Ground-state bootstrap of an anharmonic well in a magnetic field

A spinless particle of unit mass and charge moves in ℝ², with ħ = 1, in a uniform field B = 0.5 across the plane. H = ½(p − A)² + V, with A = ½B(−y, x) and
  V = −0.5(x² + y²) − 0.5(x² + y²)² − 0.5x²y² + 0.5(x² + y²)³.
Bound the ground energy E₀ on both sides.

Bounds, including those on V and trial energies, are rounded outwards (lower ones down, upper ones up). Widths and growth factors come from the printed numbers.

Expanded,
  H = 0.5p_x² + 0.5p_y² − 0.25xp_y + 0.25yp_x + 0.5x⁶ + 1.5x⁴y² + 1.5x²y⁴ + 0.5y⁶ − 0.5x⁴ − 1.5x²y² − 0.5y⁴ − 0.46875x² − 0.46875y².
Means are averaged over the symmetries (x, y) → (−x, −y); y → −y with complex conjugation; (x, y) → (y, −x). The equations of motion are
  i[H, x] = p_x + 0.25y
  i[H, y] = p_y − 0.25x
  i[H, p_x] = 0.25p_y − 3x⁵ − 6x³y² − 3xy⁴ + 2x³ + 3xy² + 0.9375x
  i[H, p_y] = −0.25p_x − 3x⁴y − 6x²y³ − 3y⁵ + 3x²y + 2y³ + 0.9375y
and stationarity gives
  O = xp_x: (16⟨p_x²⟩ + 4⟨xp_y⟩ + 4⟨yp_x⟩ − 48⟨x⁶⟩ − 96⟨x⁴y²⟩ − 48⟨x²y⁴⟩ + 32⟨x⁴⟩ + 48⟨x²y²⟩ + 15⟨x²⟩)/16 = 0
  O = yp_y: (16⟨p_y²⟩ − 4⟨xp_y⟩ − 4⟨yp_x⟩ − 48⟨x⁴y²⟩ − 96⟨x²y⁴⟩ − 48⟨y⁶⟩ + 48⟨x²y²⟩ + 32⟨y⁴⟩ + 15⟨y²⟩)/16 = 0
No operator lowers the ground energy, so ⟨O†[H, O]⟩ ≥ 0:
  O = x − iy: −⟨xp_y⟩ + ⟨yp_x⟩ + 0.25⟨x²⟩ + 0.25⟨y²⟩ + 1 ≥ 0
  O = p_x + ip_y: (−4⟨p_x²⟩ − 4⟨p_y²⟩ + 48⟨x⁵p_y⟩ − 48⟨x⁴yp_x⟩ + 96⟨x³y²p_y⟩ − 96⟨x²y³p_x⟩ + 48⟨xy⁴p_y⟩ − 48⟨y⁵p_x⟩ − 32⟨x³p_y⟩ + 48⟨x²yp_x⟩ − 48⟨xy²p_y⟩ + 32⟨y³p_x⟩ − 15⟨xp_y⟩ + 15⟨yp_x⟩ + 144⟨x⁴⟩ + 288⟨x²y²⟩ + 144⟨y⁴⟩ − 72⟨x²⟩ − 72⟨y²⟩ − 15)/16 ≥ 0
  O = p_x − ip_y: (4⟨p_x²⟩ + 4⟨p_y²⟩ − 48⟨x⁵p_y⟩ + 48⟨x⁴yp_x⟩ − 96⟨x³y²p_y⟩ + 96⟨x²y³p_x⟩ − 48⟨xy⁴p_y⟩ + 48⟨y⁵p_x⟩ + 32⟨x³p_y⟩ − 48⟨x²yp_x⟩ + 48⟨xy²p_y⟩ − 32⟨y³p_x⟩ + 15⟨xp_y⟩ − 15⟨yp_x⟩ + 144⟨x⁴⟩ + 288⟨x²y²⟩ + 144⟨y⁴⟩ − 72⟨x²⟩ − 72⟨y²⟩ − 15)/16 ≥ 0
  O = p_x − ix: (−32⟨p_x²⟩ + 8⟨xp_y⟩ − 8⟨yp_x⟩ − 96⟨x⁶⟩ − 192⟨x⁴y²⟩ − 96⟨x²y⁴⟩ + 304⟨x⁴⟩ + 384⟨x²y²⟩ + 48⟨y⁴⟩ − 66⟨x²⟩ − 48⟨y²⟩ + 1)/32 ≥ 0
  O = p_y − iy: (−32⟨p_y²⟩ + 8⟨xp_y⟩ − 8⟨yp_x⟩ − 96⟨x⁴y²⟩ − 192⟨x²y⁴⟩ − 96⟨y⁶⟩ + 48⟨x⁴⟩ + 384⟨x²y²⟩ + 304⟨y⁴⟩ − 48⟨x²⟩ − 66⟨y²⟩ + 1)/32 ≥ 0
Products of x and p are Weyl-ordered.

The lowest Landau level and V ≥ −0.642, which a sum of squares proves, give E₀ ≥ −0.392. With mixed moments, H equals 0.466 + v†Gv, where the positive pivots of G's Gaussian elimination show that it is a sum of squares:
  v = (p_y, ip_x, iy³, xy², x³, iy, x), G = [0.5, −0.092, −0.257, 0, 0, −0.346, −0.125; −0.092, 0.5, 0, 0.438, 0.399, 0.125, 0.12; −0.257, 0, 0.5, −0.043, −0.039, −0.25, 0.055; 0, 0.438, −0.043, 1.5, 0.75, 0.056, −0.75; 0, 0.399, −0.039, 0.75, 0.5, 0.051, −0.25; −0.346, 0.125, −0.25, 0.056, 0.051, 0.74025, 0.099; −0.125, 0.12, 0.055, −0.75, −0.25, 0.099, 0.72825], pivots ≈ 0.50, 0.48, 0.36, 1.1, 0.034, 0.0032, 0.0040
So E₀ ≥ 0.466.

By themselves, squares O†O with O above weight 3 add nothing, since their leading terms can't cancel. They count in the rows that impose both ⟨O†O⟩ ≥ 0 and ⟨O†[H, O]⟩ ≥ 0. The weights are 1 for x and y and 3 for each momentum. The table has the least and greatest ⟨H⟩ that the constraints allow, for all O up to a weight, from exactly checked semidefinite duals. The width between them is relative to E₀ − min V ≈ 1.28.

constraints | free moments | lower | upper | width | seconds
squares only | 9 | 0.51 | none | — | 0.02
both, weight 3 | 11 | 0.51 | 1.35 | 0.66 | 0.06
both, weight 4 | 18 | 0.568 | 0.721 | 0.12 | 0.1
both, weight 5 | 28 | 0.6330 | 0.653 | 0.016 | 0.3
both, weight 6 | 37 | 0.63857 | 0.63949 | 7.2×10⁻⁴ | 1
both, weight 7 | 52 | 0.63888511 | 0.63888621 | 8.6×10⁻⁷ | 2

A trial state with 46 oscillator states a mode gives E₀ ≤ 0.63888554. With constraints left out at weight 5, each bound's distance from the opposite end of the best interval, [0.63888511, 0.63888554], grows by the factor in brackets:

restriction | lower | upper
momenta appear in no product | 0.617 (×3.7) | 1.32 (×48)
no O above weight 3 mixes variables | 0.586 (×9.0) | 0.99 (×25)
⟨O†[H, O]⟩ ≥ 0 only to weight 4, stationarity kept | 0.6330 (×1.0) | 0.693 (×3.8)
⟨O†O⟩ only to weight 4 | 0.574 (×11) | 0.717 (×5.5)

With ⟨H⟩ at most the trial state's energy, the constraints bound other means, beside uncertified values.

mean of | certified at weight 5 | an optimum with squares only
L = xp_y − yp_x | [−0.0032, 0.0063] | 0.0011
x² + y² | [0.728, 0.742] | 0.72
(x² + y²)² | [0.887, 0.912] | 1.02

The trial states (x + iy)ᵐ exp(−(x² + y²)/4v) have energies
  m = 0: 0.25/v − 0.9375v − 4.5v² + 24v³ ≤ 0.796 at v = 0.3
  m = 1: 0.5/v − 0.25 − 1.875v − 13.5v² + 96v³ ≤ 1.933 at v = 0.24
At B = 0, weight 5 and a trial state put the ground energy in [0.6100, 0.6160], so the diamagnetic shift is in [0.02288, 0.02889]. In other fields, at weight 5:

B | E₀ | ⟨xp_y − yp_x⟩
0.25 | [0.615, 0.635] | [−0.006, 0.010]
0.75 | [0.661, 0.682] | [−0.004, 0.017]
1 | [0.701, 0.722] | [−0.004, 0.023]